Certifying the spin gap of a C₇H₇ radical with one pentagon in the Hubbard model

The molecule is C₇H₇, with the SMILES [CH2]C=C1C=CC=C1. Its seven carbons, numbered in that order, have one π orbital each, and the seven bonds are 1–2–…–7 and 3–7. The Hamiltonian is H = −t Σ hᵢⱼ + U Σ nᵢ↑nᵢ↓, where hᵢⱼ = Σσ (c†ᵢσ cⱼσ + h.c.) hops along a bond. Here t = 1 and U = 2, so energies are in units of t.

For seven π electrons in this finite lattice model, E(S) is the lowest energy with total spin S. Which spin lies lowest, and by how much?

Bounds are rounded outwards (lower ones down, upper ones up, after a tiny safety margin that can shift even round values). Gaps and percentages come from the rounded numbers.

The Hückel levels are −2.152, −1.268, −0.618, −0.421, 0.896, 1.618 and 1.945, so seven free electrons leave an open shell, with one in the orbital at −0.421. Atom by atom, the frontier orbital is (0.58, 0.24, −0.47, −0.22, 0.38, 0.38, −0.22) at −0.421. The odd ring on atoms 3, 4, 5, 6 and 7 puts the graph outside Lieb's theorem.

S | multiplets | free electrons | E(S) ≤ (numerical eigenvector)
1/2 | 784 | −8.50 | −5.592
3/2 | 392 | −6.98 | −4.586
5/2 | 48 | −4.10 | −2.708
7/2 | 1 | 0.00 | 0.001

The trial states suggest Δ = E(3/2) − E(1/2) ≈ 1.006, but a positive lower bound on Δ needs a lower bound on E(3/2) above −5.592. We minimize ⟨H⟩ over moments for which ⟨A†B⟩ is a positive semidefinite matrix, and verify the dual solution in interval arithmetic. The sector enters as ⟨A†Z⟩ = 0 for Z = Σnᵢ − 7 and the total Sᶻ − S and S⁺, which annihilate a multiplet's top state. Moments are averaged over the symmetry (4↔7, 5↔6). Rung 0 draws A and B from 1, cᵢσ, nᵢ, nᵢ↑nᵢ↓, cᵢ↑cᵢ↓ and the spins Sᵢ, and each later rung adds a family, all together with adjoints, spin-rotated images and i ↔ j.

rung | added | moments | seconds | E(1/2) ≥ | E(3/2) ≥ | Δ ≥ | Δ ≤
0 | – | 178 and 178 | 0.2 | −8.398 | −6.835 | −1.243 | 3.812
1 | nᵢ↓cᵢ↑ on the 7 atoms | 252 and 252 | 0.3 | −5.994 | −4.892 | 0.700 | 1.408
2 | Sᶻᵢcⱼ↑ + S⁻ᵢcⱼ↓ on the 7 bonds | 497 and 497 | 0.7 | −5.762 | −4.706 | 0.886 | 1.176
3 | Sᶻᵢcₖ↑ + S⁻ᵢcₖ↓ on the 8 pairs i, k two bonds apart | 946 and 946 | 4.2 | −5.677 | −4.678 | 0.914 | 1.091
4 | nᵢcⱼ↑ on the 7 bonds | 1396 and 1396 | 11 | −5.663 | −4.648 | 0.944 | 1.077
5 | c†ᵢσ cⱼσ′ and cᵢσ cⱼσ′ on the 7 bonds | 1635 and 1635 | 16 | −5.661 | −4.640 | 0.952 | 1.075
6 | c†ⱼ↓cᵢ↑cᵢ↓ on the 7 bonds | 2161 and 2161 | 27 | −5.637 | −4.621 | 0.971 | 1.051

Rung 1 is the first to prove Δ > 0, and the last bracket is 8.0% as wide as the expected gap. For the other spins, rung 0 without the condition on S⁺ gives E(S) ≥ −4.024 for all S ≥ 5/2. So the ground state is a doublet, and these bounds put every other spin at least 0.971 higher. Here the sectors are small enough for verified Cholesky factorizations of H − E. With the numerical eigenvectors they give −5.5921 ≤ E(1/2) ≤ −5.5920 and −4.5870 ≤ E(3/2) ≤ −4.5869, so 1.0050 ≤ Δ ≤ 1.0052. The differences of each rung's two lower bounds, 1.102, 1.056, 0.999, 1.015, 1.021 and 1.016 from rung 1 on, are only estimates. At rung 6, a rotation-invariant mixture with only ⟨S²⟩ ≥ 15/4 has 1001 moments and gives E(3/2) ≥ −5.224, a loss of 0.603. Keeping Sᶻ = 3/2 but dropping the condition on S⁺ gives −4.621, with no loss at these digits.

Some uncertified moments at rung 6, beside the symmetry-averaged trial states', are:

moment | S = 1/2, optimum | S = 1/2, trial | S = 3/2, optimum | S = 3/2, trial
⟨Sᶻ₁⟩ | 0.182 | 0.219 | 0.424 | 0.432
⟨Sᶻ₂⟩ | −0.034 | −0.052 | 0.212 | 0.211
⟨Sᶻ₃⟩ | 0.134 | 0.177 | 0.041 | 0.029
⟨Sᶻ₄⟩ | 0.022 | −0.017 | 0.300 | 0.313
⟨Sᶻ₅⟩ | 0.087 | 0.095 | 0.112 | 0.101
⟨h₁₂⟩ | 1.432 | 1.423 | 0.557 | 0.538
⟨h₂₃⟩ | 1.032 | 1.058 | 1.279 | 1.320
⟨h₃₄⟩ | 0.895 | 0.847 | 0.832 | 0.824
⟨h₄₅⟩ | 1.361 | 1.490 | 0.804 | 0.788
⟨h₅₆⟩ | 0.890 | 0.772 | 1.359 | 1.422
electrons per orbital at −2.152 | 1.958 | 1.956 | 1.948 | 1.948
electrons per orbital at −1.268 | 1.917 | 1.913 | 1.825 | 1.850
electrons per orbital at −0.618 | 1.746 | 1.902 | 1.043 | 1.014
electrons per orbital at −0.421 | 1.125 | 1.002 | 1.076 | 1.078
electrons per orbital at 0.896 | 0.131 | 0.113 | 0.943 | 0.971

For other values of U the first rungs give these lower bounds on Δ.

U | E(1/2) ≤ | E(3/2) ≤ | difference | rung 1 | rung 2 | rung 3 | rung 4 | rung 5 | rung 6
1 | −6.905 | −5.667 | 1.238 | 1.131 | 1.195 | 1.206 | 1.221 | 1.223 | 1.230
4 | −3.791 | −3.114 | 0.677 | 0.150 | 0.478 | 0.524 | 0.550 | 0.560 | 0.589
8 | −2.156 | −1.773 | 0.383 | −0.086 | 0.224 | 0.274 | 0.286 | 0.294 | 0.309
16 | −1.121 | −0.922 | 0.199 | −0.055 | 0.107 | 0.150 | 0.154 | 0.159 | 0.163